Inner projections for two particles on a sphere, with softened dipolar repulsion

Two spin-½ fermions on the surface of a sphere in ℝ³ have H = −½(∇₁² + ∇₂²) + V, with V = 10/(1 + r³) along the chord r, for unit radius. E is the lowest level of symmetry ³P°, whose states are functions of r times z₁ − z₂.

Bounds are rounded outwards (lower ones down, upper ones up). Gaps come from the printed numbers.

Write the state as f(r) times the free state with orbital momenta 0 and 1. On f, H = 1 + K + V, and means ⟨…⟩ have the weight r³ on [0, 2]. Here Krᵏ = ¼k(k + 4) rᵏ − k(k + 2) rᵏ⁻², so Kr² = −8 + 3r² and Kr³ = −15r + (21/4)r³. Its levels are 0, 3, 8, … ⟨Krᵏ⟩ = 0 and ⟨r⟩ = 8/5 give ⟨r²⟩ = 8/3, ⟨r³⟩ = 32/7, ⟨r⁴⟩ = 8, ⟨r⁵⟩ = 128/9, ⟨r⁶⟩ = 128/5, ⟨r⁷⟩ = 512/11, ⟨r⁸⟩ = 256/3 and ⟨r⁹⟩ = 2048/13.

Schwarz's inequality gives V ≥ |g⟩⟨g|/⟨g²/V⟩ for any g. Choosing g = (K − ε)f makes this weaker repulsion solvable: it lifts as many of K's levels above ε as the quadratic form G = ⟨fg⟩ + ⟨g²/V⟩ has negative directions. Try f = 1, with Kf = 0 and 1/V = (1 + r³)/10:
⟨(1 + r³)f²⟩ = ⟨1 + r³⟩ = 1 + 32/7 = 39/7.
So G = (39/70)ε² − ε, negative from 0 to 1.795. Hence E − 1 ≥ 1.794.

At ε = 1.91, one level must be lifted:
f = 1 + 1.8r² − 0.091r³
g = −16.31 + 1.365r + 1.962r² − 0.30394r³
⟨fg⟩ ≈ ⟨−16.31 + 1.365r − 27.396r² + 3.63727r³ + 3.407385r⁴ − 0.725634r⁵ + 0.02765854r⁶⟩ ≈ −52.9075
⟨g²/V⟩ ≈ ⟨26.60161 − 4.45263r − 6.2137215r² + 28.128688r³ − 4.1506612r⁴ − 6.3329876r⁵ + 1.5363162r⁶ + 0.30196878r⁷ − 0.11926606r⁸ + 0.0092379524r⁹⟩ ≈ 52.8843.
G ≈ −0.0232 < 0, so E − 1 ≥ 1.91. Bazley's projection on 1, 2, 4, 8 and 16 of K's eigenfunctions gives 1.794, 1.91043, 1.910924, 1.911013556 and 1.911013592.

Building f from the first n of 1, r², r³, …, with Rayleigh–Ritz in the same, encloses E − 1. Gaps are relative to V's shift of this level, about 1.91.
n | lower | upper | gap | time
2 | 1.91043 | 1.91116 | 0.038% | 10 ms
3 | 1.91074 | 1.91110 | 0.019% | 10 ms
4 | 1.910983 | 1.911019 | 0.0019% | 10 ms
6 | 1.9110123 | 1.9110137 | 7.3×10⁻⁵% | 30 ms
8 | 1.911013581 | 1.911013593 | 6.3×10⁻⁷% | 30 ms
So, with Bazley's lower bound, 2.911013592 ≤ E ≤ 2.911013593.